Two-sided bounds for a Dirac particle in the tanh-regularized Coulomb potential

In the continuum in three dimensions (ħ = c = 1, unit mass), the radial Dirac equations are G′ + κG/r = (1 + E − V)F and F′ − κF/r = (1 − E + V)G, with V = −0.9 tanh(r)/r. Bound the lowest level above −1 for κ = −1 (1s1/2), κ = −2 (2p3/2) and κ = 1 (2p1/2). Errors are relative to the binding energy 1 − E.

Bounds are rounded outwards (lower ones down, upper ones up). Errors come from the printed numbers.

Eliminating F shows that Q = ∫[(G′ + κG/r)²/(1 + E − V) + (1 − E + V)G²] dr vanishes on an eigenfunction. Its denominator is positive for E > −1, as V ≤ 0. Completing the square with any guess y(r) for −F/G gives Q ≥ ∫(1 + y²)(L − E)G² dr, where L = V + (1 − y² + y′ − 2κy/r)/(1 + y²). So E ≥ inf L. Since Q falls as E rises, any G with Q < 0 at a trial energy under 1 puts a level below it (Talman's minimax). Averages are taken in G². From a simple start, and with coefficients from convex optimization, each step adds the term that does best and can be rounded and proved in interval arithmetic, with near ties going to the shorter formula. A few of the others, picked by rank, are compared with it, using unrounded and uncertified optima. The tables give L at a few radii, the lower bound's error, and the time to round and prove it. Errors are measured from the middle of a validated node count's interval.

Take κ = −1 (1s1/2). As V ≥ −0.9/r, E ≥ √(1 − 0.9²) ≥ 0.435 (114%).
1. With y = 0.3, L = V + (0.91 + 0.6/r)/1.09 ≥ 0.658, tightest at r ≈ 1.5.
2. Adding r/√(4 + r²) removes 92% of the error. That gain would be 87% as large with e^(−r) and 34% with r e^(−0.5r). With y = 0.04 + 0.339r/√(4 + r²), y′ + 2y/r = 0.08/r + 0.678(6 + r²)/(4 + r²)^(3/2) and L ≥ 0.73, tightest at r ≈ 1.1 and 5.6.
3. Adding r e^(−r) removes 81% of the error. That gain would be 86% as large with r/√(1 + r²) and 39% with 1/(2 + r). The constant drops out. With y = 0.372r/√(4 + r²) + 0.052r e^(−r), y′ + 2y/r = 0.744(6 + r²)/(4 + r²)^(3/2) + 0.052(3 − r)e^(−r) and L ≥ 0.7348, tightest at r ≈ 1.2 and 3.2.
4. Adding r/√(0.04 + r²) removes 38% of the error. That gain would be 67% as large with r/(0.2 + r) and under 1% with e^(−5r). With y = 0.378r/√(4 + r²) + 0.057r e^(−r) − 0.0064r/√(0.04 + r²), y′ + 2y/r = 0.756(6 + r²)/(4 + r²)^(3/2) + 0.057(3 − r)e^(−r) − 0.032(3 + 50r²)/(1 + 25r²)^(3/2) and L ≥ 0.73523, tightest at r ≈ 1.1 and 3.1.
A node count gives 0.73593452 < E < 0.73593453.
step | L(0.4) | L(1.2) | L(2.2) | L(3.8) | L(6) | error | time
1 | 1.356 | 0.668 | 0.686 | 0.743 | 0.777 | 30% | 10 ms
2 | 0.8072 | 0.7307 | 0.7362 | 0.7319 | 0.7301 | 2.2% | 0.1 s
3 | 0.7562 | 0.7349 | 0.7353 | 0.7351 | 0.7371 | 0.43% | 90 ms
4 | 0.74363 | 0.73541 | 0.73575 | 0.73553 | 0.73766 | 0.27% | 0.2 s
G = r e^(−0.58r) has ⟨V⟩ ≈ −0.416798 and ⟨0.58²/(1.7403 − V)⟩ ≈ 0.157093, whose sum is below −0.2597, so E ≤ 0.7403 (1.7%). G = r e^(−0.694√(r² + 1.44)) has ⟨V⟩ ≈ −0.427318414 and ⟨(0.694r/√(1.44 + r²))²/(1.735941 − V)⟩ ≈ 0.163258871, whose sum is below −0.264059, so E ≤ 0.735941 (0.0025%). The Schrödinger equation gives about 0.74277, rest mass included, which these bounds exclude even without the node count.

Take κ = −2 (2p3/2). As V ≥ −0.9/r, E ≥ √(1 − (0.9/2)²) ≥ 0.8930 (4.4%).
1. With y = 0.236, L = V + (0.944304 + 0.944/r)/1.055696 ≥ 0.8931, tightest at r ≈ 4.0.
2. Adding r/√(4 + r²) removes 54% of the error. That gain would be 77% as large with e^(−0.5r). With y = 0.15 + 0.0844r/√(4 + r²), y′ + 4y/r = 0.6/r + 0.3376(5 + r²)/(4 + r²)^(3/2) and L ≥ 0.8955, tightest at r ≈ 2.6 and 22.
3. Adding r e^(−2r) removes 91% of the error. That gain would be 72% as large with r/(4 + r²). With y = 0.136 + 0.09558r/√(4 + r²) − 0.256r e^(−2r), y′ + 4y/r = 0.544/r + 0.38232(5 + r²)/(4 + r²)^(3/2) + 0.256(2r − 5)e^(−2r) and L ≥ 0.89736, tightest at r ≈ 1.6, 3.6 and 10.
A node count gives 0.8975467 < E < 0.8975468.
step | L(1) | L(3) | L(5) | L(7.9) | L(10) | error | time
1 | 1.1032 | 0.8940 | 0.8933 | 0.8938 | 0.8939 | 4.3% | 20 ms
2 | 1.0010 | 0.8959 | 0.8966 | 0.8961 | 0.8958 | 2.0% | 0.1 s
3 | 0.90599 | 0.89743 | 0.89744 | 0.89740 | 0.89737 | 0.18% | 0.2 s
G = r² e^(−0.46r) has ⟨V⟩ ≈ −0.20333007 and ⟨0.46²/(1.897613 − V)⟩ ≈ 0.10094254, whose sum is below −0.102387, so E ≤ 0.897613 (0.065%). G = r² e^(−0.466√(r² + 0.25)) has ⟨V⟩ ≈ −0.20434180 and ⟨(0.466r/√(0.25 + r²))²/(1.897578 − V)⟩ ≈ 0.10191897, whose sum is below −0.102422, so E ≤ 0.897578 (0.031%).

Take κ = 1 (2p1/2).
1. With y = −1.08/r + 0.18, y′ − 2y/r = 3.24/r² − 0.36/r and L ≥ 0.869, tightest at r ≈ 3.5.
2. Adding 1/(1 + r) removes 97% of the error. That gain would be 97% as large with r/(0.5 + r). With y = −1.03/r + 0.235 − 0.4026/(1 + r), y′ − 2y/r = 3.09/r² − 0.47/r + 0.4026(2 + 3r)/(r(1 + r)²) and L ≥ 0.88463, tightest at r ≈ 1.6 and 4.8.
3. Adding r/(25 + r²) removes 84% of the error. That gain would be 96% as large with r e^(−r). With y = −1.036/r + 0.2465 − 0.4112/(1 + r) − 0.084r/(25 + r²), y′ − 2y/r = 3.108/r² − 0.493/r + 0.4112(2 + 3r)/(r(1 + r)²) + 0.084(25 + 3r²)/(25 + r²)² and L ≥ 0.884999, tightest at r ≈ 0.82, 1.8 and 4.5.
A node count gives 0.8850680 < E < 0.8850681.
step | L(1) | L(2.4) | L(4.3) | L(7) | L(10) | error | time
1 | 1.011 | 0.880 | 0.872 | 0.885 | 0.896 | 14% | 0.1 s
2 | 0.88569 | 0.88503 | 0.88469 | 0.88518 | 0.88656 | 0.38% | 0.2 s
3 | 0.885092 | 0.885058 | 0.885002 | 0.885091 | 0.885123 | 0.060% | 0.4 s
G = r² e^(−0.52r) has ⟨V⟩ ≈ −0.2282726 and ⟨(3/r − 0.52)²/(1.88523 − V)⟩ ≈ 0.1134961, whose sum is below −0.11477, so E ≤ 0.88523 (0.14%).

Without the node counts, the best bounds above put E(−2) − E(−1) between 0.16141 and 0.16235, and E(1) − E(−2) between −0.01258 and −0.01213, which fixes the sign of this spin–orbit splitting.